The Hartree–Fock weight in the tetracyanoethylene radical anion, from energy moments

The tetracyanoethylene radical anion, C₆N₄⁻, has the SMILES N#CC(C#N)=C(C#N)C#N when neutral, whose order numbers its heavy atoms. It is held planar, with these (y, z) in Å and their images under y → −y and z → −z: N1 (−2.09, −2.19), C2 (−1.46, −1.20), C3 (−0.72, 0). Ĥ is the Coulomb Hamiltonian of 9 of its 11 valence π electrons (56 electrons in all are frozen) in 9 orbitals: π₂² π₃² π₄² π₅² π₆¹ of Hartree–Fock (ROHF) in cc-pVDZ, and the 4 virtual π combinations closest to the STO-3G space. Its rounded integrals define a finite-basis problem, not the continuum one. Energies are in mEh, with totals counted from E(ROHF) = −445.033 Eh. The spin-averaged Fock levels are π₂ −385, π₃ −352, π₄ −346, π₅ −237 (23% each on C3 and C6), π₆ 7 (32% each on C3 and C6), π₇ 419, π₈ 428, π₉ 506 and π₁₀ 604 (15% each on C3 and C6). Percentages are uncertified weights of orbitals on atoms and, below, of vectors in excitations i → a of the ROHF determinant (only the largest are listed).

ψ is the lowest of 2220 ²B₁g states (in D₂h), with energy E₀. Bound w = |⟨Φ|ψ⟩|², for the ROHF determinant Φ, from its Lanczos coefficients a_k (diagonal) and b_k, which encode its energy moments, and a sharp floor under the second level. Bounds are rounded outwards. Widths are taken from the printed bounds; other table entries, intermediate steps and diagnostics use unrounded values.

As exceptions, (V/D)², the share of the variance and the share of the slack come from the printed numbers.

The second ²B₁g level (56% π₂ → π₆), rounded down, is β = 169. A verified Cholesky factorization of Ĥ − β plus a rank-one term proves that only ψ lies below it (this step needs the whole matrix, and is not timed below). So w is Φ's whole weight below 169. These are the heaviest excitations in ψ, each with the norm V and mean energy D of its part of ĤΦ, and the first-order weight (V/D)² (all uncertified):
excitation | coupling V | energy D | (V/D)² | weight in ψ
π₃ π₄ → π₇ π₈ | 81 | 1394 | 0.0034 | 0.0068
π₂ π₄ → π₇ π₉ | 66 | 1454 | 0.0021 | 0.0040
π₂ π₃ → π₈ π₉ | 67 | 1437 | 0.0022 | 0.0039
π₂ → π₁₀ | 41 | 835 | 0.0024 | 0.0037
π₄ → π₈ | 22 | 589 | 0.0014 | 0.0035

Their V² make up 24% of the variance, b₁² = 268.66². With a₁ = 0, Cantelli's inequality gives w ≥ 169²/(169² + 268.66²) ≈ 0.283. Next, a₂ = 973.78, so the Ritz values are 486.89 ∓ √(486.89² + 268.66²) = −69.20 and 1042.98. As E₀ is below the first, averaging (Ĥ − 1042.98)² in Φ gives w ≤ (268.66² + 1042.98²)/1112.18² ≈ 0.938 (Gauss). For the other side, the pivots of the Lanczos matrix minus β start from d₁ = −169, with d₂ = 973.78 − 169 + 268.66²/169 = 1231.9. Closing the chain with a* = β + b₂²/d₂ = 169 + 392.27²/1231.9 = 293.9 makes β an eigenvalue, with the levels −104.3, 169 and 1203 (Gauss–Radau) and the lowest eigenvector (1, −0.3884, 0.3825). No spectrum with these moments has less weight below β (Chebyshev–Markov–Stieltjes), so w ≥ 1/(1 + 0.3884² + 0.3825²) ≈ 0.770.

Repeating this for 9 steps (34 ms to find a_k and b_k), the lowest levels also enclose E₀ (Lehmann, Ritz). The last column uses the uncertified w = 0.91484:
k | a_k | b_k | d_k | a* | E₀ ≥ | E₀ ≤ | w ≥ | w ≤ | width/(1 − w)
1 | 0 | 269 | −169 | −258 | −427.2 | 0 | 0.283 | 1 | 8.4
2 | 974 | 392 | 1232 | 294 | −104.4 | −69.2 | 0.770 | 0.938 | 2.0
3 | 1670 | 646 | 1376 | 472 | −80.3 | −75.1 | 0.891 | 0.925 | 0.40
4 | 1676 | 955 | 1204 | 927 | −77.8 | −76.1 | 0.908 | 0.921 | 0.15
5 | 2020 | 966 | 1093 | 1023 | −77.12 | −76.56 | 0.9130 | 0.9182 | 0.061
6 | 2082 | 1198 | 1059 | 1524 | −76.98 | −76.73 | 0.9143 | 0.9170 | 0.032
7 | 2222 | 1015 | 698 | 1644 | −76.944 | −76.851 | 0.9147 | 0.9159 | 0.014
8 | 2345 | 1056 | 701 | 1758 | −76.936 | −76.904 | 0.91479 | 0.91524 | 0.0053
9 | 2481 | 1040 | 722 | 1667 | −76.9329 | −76.9236 | 0.91482 | 0.91498 | 0.0019

At k = 3, 70% of the slack is in the lower bound, whose spectrum puts 0.043 at 169. The true second level has 0.0072, and the heaviest excited levels have 0.0072 at 170 (56% π₂ → π₆), 0.0048 at 785 (8.2% π₅² → π₆ π₁₀) and 0.0089 at 919 (7.7% π₂ π₅ → π₇ π₈), uncertified. Lowering β to 46 or −28 would leave w ≥ 0.823 or 0.538. Knowing E₀ = −76.93 would give Eckart's w ≥ 169/245.93 ≈ 0.687, and Gordon's w ≤ 1/(1 + (76.93/268.66)²) ≈ 0.925, and then [0.895, 0.919] at k = 2, [0.9121, 0.9166] at k = 3 and [0.9141, 0.9157] at k = 4.